Two-dimensional H in a strip of width 4, odd in z: finding a lower bound with a short, complete proof

An electron moves in the xz plane at distance r from a charge 1 fixed at the origin, and at distance ρ from the z axis. A hard wall confines it to ρ ≤ 2. E is the lowest level that is odd in z. In atomic units
  H = −∇²/2 + V, with V = −1/r.
A large variational calculation gives E ≈ −0.037728 (computed). The task is to prove a lower bound without a basis set.

The configurations are 0 ≤ ρ ≤ r with ρ ≤ 2. The lowest state is unique and has no nodes beyond those that its symmetry forces, so it is χ times a function of r and ρ², where χ = z. As ∇²χ = 0, ∇²(χf) = χΔf, where Δf = ∇²f + 2∇χ·∇f/χ. Then, off the axis,
  |∇r|² = 1, |∇ρ|² = 1, ∇r·∇ρ = ρ/r, Δr = 3/r, Δρ = 0.

The local energy of φ = χ exp(−S) is
  W = Hφ/φ = V + ΔS/2 − |∇S|²/2.
For any state ψ of this form, integration by parts gives ⟨ψ|H − W|ψ⟩ = ∫|∇ψ − ψ∇φ/φ|²/2 ≥ 0, so E ≥ inf W (Barta's inequality). Here S must be finite inside the region. It may have cusps, but no kink across a line, which would add a delta function to W. To be checked by hand, the proof must be short, so allow at most 20 terms in the numerator of W minus a constant, as one fraction in r and ρ. Limits are for ε → 0⁺. Proved bounds are rounded outwards.

A beam search adds simple terms to S one at a time, within that limit, with constants sized from the variational calculation. At each step it keeps up to three forms of S, judged by their gap to the computed E and the length of the numerator, and in all it tries about 45. The steps below retrace the winning form, and show in hindsight that all but the last fall short of the final bound. Each new term is compared with others that are picked afterwards, from those that do clearly worse, or from the best few of those that are too long for the search.

Start with S = αr + β ln(4 − ρ²), for which
  W = (3α − 2)/(2r) − α²/2 − β/(4 − ρ²) + 2αβρ²/(r(4 − ρ²)) − 2(β² + β)ρ²/(4 − ρ²)².
A search over simple configurations finds a few that bound inf W from above.
  At r = 1, ρ = 1 (perpendicular to the axis), W is W₁ = −α²/2 + 2αβ/3 − 2β²/9 + 3α/2 − 5β/9 − 1.
  At r = 6, ρ = 0 (along the axis), W is W₂ = −α²/2 + α/4 − β/4 − 1/6.
So inf W ≤ W₁/2 + W₂/2 = −α²/2 + αβ/3 − β²/9 + 7α/8 − 29β/72 − 7/12 = −167/1152 − (24α − 8β − 21)²/1152 − (β + 1)²/18. Whatever the coefficients, that is at most −0.144.

Some candidates for a term γf, with all the coefficients optimized (computed):
  f | terms in the numerator | best γ | inf W
  ρ⁶ | 14 | 0.0072 | −0.138
  ln(5 + r²) | 18 | 0.20 | −0.169
  ρ²/(r(5 + r)) | 31 | −0.53 | −0.107
  ρ² | 8 | −0.14 | −0.129
The winning form has f = ρ², for which Δf = 2, so that S = αr + β ln(4 − ρ²) + γρ².
The optimum has α ≈ 0.693, β ≈ −1.00 and γ ≈ −0.139. To leave room to round the coefficients, aim for E ≥ −0.14.

Round the coefficients to fractions one at a time, optimizing the rest again. Repeat with larger denominators, and keep the shortest proof found. With S = 7r/10 − ln(4 − ρ²) − 2ρ²/15,
  ∂S/∂r = 7/10
  ∂S/∂ρ = 2ρ/(4 − ρ²) − 4ρ/15 = 2ρ(7 + 2ρ²)/(15(4 − ρ²))
  ΔS = 21/(10r) − 4/15 + 2/(4 − ρ²) + 4ρ²/(4 − ρ²)²
Multiply W + 0.14 by D = 1800r(4 − ρ²)², which is positive, one part at a time:
  D(V + 0.14) = −28800 + 4032r + 14400ρ² − 2016rρ² − 1800ρ⁴ + 252rρ⁴
  DΔS/2 = 30240 + 3360r − 15120ρ² + 3720rρ² + 1890ρ⁴ − 240rρ⁴
  D|∇S|²/2 = 441r(4 − ρ²)² + 168ρ²(4 − ρ²)(7 + 2ρ²) + 16rρ²(7 + 2ρ²)²
    = 7056r + 4704ρ² − 2744rρ² + 168ρ⁴ + 889rρ⁴ − 336ρ⁶ + 64rρ⁶
  N = D(W + 0.14) = 1440 + 336r − 5424ρ² + 4448rρ² − 78ρ⁴ − 877rρ⁴ + 336ρ⁶ − 64rρ⁶
Put r = 2 − 2v + w and ρ = 2 − 2v, with 0 ≤ v ≤ 1 and w ≥ 0. Then
  N = 16vN₁
  N₁ = 600 − 3284v + 2820w + 6668v² − 7990vw − 6608v³ + 8628v²w + 4442v⁴ − 4717v³w − 2240v⁵ + 1536v⁴w + 512v⁶ − 256v⁵w
    = 447(1 − 2v)²(1 − v) + (1 − v)²(3269w + 256v³w + 426v⁵)/3 + 18(1 − v)³(76w + 11v³) + 21w(1 − v³) + (1 − v)⁵(33 + 1024w)/3 + 142(1 − v)⁷ + 62v³ + 21v²w + 11v⁴ + 17v⁵
In the final forms, every term is a product of squares and of factors that are nonnegative in the allowed ranges, so W ≥ −0.14 everywhere, and E ≥ −0.14.